Lower bounds from smaller clusters, for charges (+1, −1, −2, +2) of masses (10, 1.5, 1.5, 1)

Four point charges move in continuous three-dimensional space, with H = Σ pᵢ²/2mᵢ + Σᵢ<ⱼ qᵢqⱼ/rᵢⱼ and ħ = 1. Particles 1 to 4 have charges +1, −1, −2, +2 and masses 10, 1.5, 1.5, 1. E is the bottom of the spectrum, at zero total momentum. Labels such as 12 name groups of particles. Bound E by splitting H.

Bounds are rounded outwards (lower ones down, upper ones up), with each ν in the sums over pairs rounded down. Gaps, and percentages of them, come from the printed numbers.

If H is split into pieces, E is at least the sum of their ground energies. An attraction −g/r with kinetic energy νk²/2, where the momentum k is conjugate to the separation, has the ground energy −g²/(2ν). An isolated pair has ν = 1/mᵢ + 1/mⱼ:
attracting pairs | g | ν | energy alone
12 | 1 | 23/30 | −15/23
13 | 2 | 23/30 | −60/23
24 | 2 | 5/3 | −1.2
34 | 4 | 5/3 | −4.8

Drop the repulsions (14, 23) and divide each particle's kinetic energy equally among its attractions. Rounded down, the pairs get ν₁₂ = ν₁₃ = 0.3833; ν₂₄ = ν₃₄ = 5/6, so E ≥ −½[1/0.3833 + 4/0.3833 + 4/(5/6) + 16/(5/6)] ≥ −18.523. Better, particle 1 gives 0.4 to 12 and 0.6 to 13; 2 gives 0.34 to 12 and 0.66 to 24; 3 gives 0.72 to 13 and 0.28 to 34; 4 gives 0.1 to 24 and 0.9 to 34. Then ν₁₂ = 4/15; ν₁₃ = ν₂₄ = 0.54; ν₃₄ = 1.086, and E ≥ −½[1/(4/15) + 2 × 4/0.54 + 16/1.086] ≥ −16.649.

At zero total momentum p₁ can be eliminated, and any combination Σcₙpₙ with cⱼ − cᵢ = 1 (and c₁ = 0) is conjugate to the separation of i and j. A semidefinite program picks
k₁₂ = p₂ + 0.15p₃ + 0.26p₄, ν₁₂ = 0.405
k₁₃ = 0.27p₂ + p₃ + 0.56p₄, ν₁₃ = 0.603
k₂₄ = −0.55p₂ + 0.12p₃ + 0.45p₄, ν₂₄ = 0.939
k₃₄ = 0.14p₂ − 0.31p₃ + 0.69p₄, ν₃₄ = 1.438
To three decimals, Σνk² is 0.761p₂² + 0.764p₃² + 1.091p₄² + 0.198p₂·p₃ + 0.206p₂·p₄ + 0.193p₃·p₄, and twice the kinetic energy is 0.767p₂² + 0.767p₃² + 1.1p₄² + 0.2p₂·p₃ + 0.2p₂·p₄ + 0.2p₃·p₄. Unrounded, the latter minus the former is positive semidefinite. So E ≥ −½[1/0.405 + 4/0.603 + 4/0.939 + 16/1.438] ≥ −12.245.

A triple can also keep part of a repulsion. Each takes a positive part of the kinetic form, which fixes its three ν (rounded here, with their shares of the isolated values; the rest of each is spent in triples that lack that pair). Its energy is at least inf (hφ)/φ for its Hamiltonian h and any φ > 0 (Barta). Here log φ is a polynomial of 255 terms in compactified distances, and Bernstein expansions verify the infimum. With optimized shares:
123: potential −0.69/r₁₂ − 0.3/r₁₃ + 0.38/r₂₃, with ν₁₂ = 0.4099 (53%), ν₁₃ = 0.1213 (16%), ν₂₃ = 0.2075 (16%). Its pair 12 alone would have −0.5808, and the triple is above −0.5851.
124: potential −0.31/r₁₂ − 0.18/r₂₄ + 0.1/r₁₄, with ν₁₂ = 0.2436 (32%), ν₂₄ = 0.2361 (14%), ν₁₄ = 0.0066 (0.60%). Its pair 12 alone would have −0.1972, and the triple is above −0.2559.
134: potential −1.7/r₁₃ − 2.48/r₃₄ + 1.9/r₁₄, with ν₁₃ = 0.6288 (82%), ν₃₄ = 0.9877 (59%), ν₁₄ = 0.2932 (27%). Its pair 34 alone would have −3.113, and the triple is above −3.1346.
234: potential −1.82/r₂₄ − 1.52/r₃₄ + 1.62/r₂₃, with ν₂₄ = 1.0962 (66%), ν₃₄ = 0.6754 (41%), ν₂₃ = 0.1687 (13%). Its pair 34 alone would have −1.710, and the triple is above −1.8875.
So E ≥ −0.5851 − 0.2559 − 3.1346 − 1.8875 ≥ −5.864.

From above, 200 correlated Gaussians give E ≤ −5.519, in ball arithmetic. Relative to that energy:
pieces | E ≥ | gap | seconds
pairs, equal shares | −18.523 | 236% | –
pairs, tuned shares | −16.649 | 202% | –
pairs, mixed momenta | −12.245 | 122% | 0.02
triples | −5.864 | 6.3% | 99
Thus −5.864 ≤ E ≤ −5.519, from the row for triples. Triples close 95% of the gap that pairs leave.

The rest is uncertified. The triples' own trial energies add up to −5.830, so up to about 9.9% of their gap comes from bounding them, and the rest from the splitting. With the repulsions dropped, the best triples would give about −11.9. In the Gaussian state the repulsion is 1.93 (14) and 1.48 (23), or 51% of the pairs' gap of 6.726. Each triple's mean in that state exceeds its bound. The last column is the loss, relative to |E|, of the best splitting without that triple and its copies.
triple | mean | excess, over all copies | loss without it
123 | −0.5294 | 0.0557 | 1.2%
124 | −0.2212 | 0.0347 | under 0.5%
134 | −3.0322 | 0.1024 | 46%
234 | −1.7363 | 0.1512 | 26%

The relaxations' optimal ⟨1/r⟩, beside the Gaussian state's:
pairs | coupling | pairs' optimum | triples' optimum | Gaussians
12 | −1 | 2.47 | 1.4 | 1.16
13 | −2 | 3.32 | 1.7 | 1.44
14 | +2 | dropped | 0.97 | 0.966
23 | +2 | dropped | 0.77 | 0.742
24 | −2 | 2.13 | 1.0 | 0.812
34 | −4 | 2.78 | 2.1 | 2.20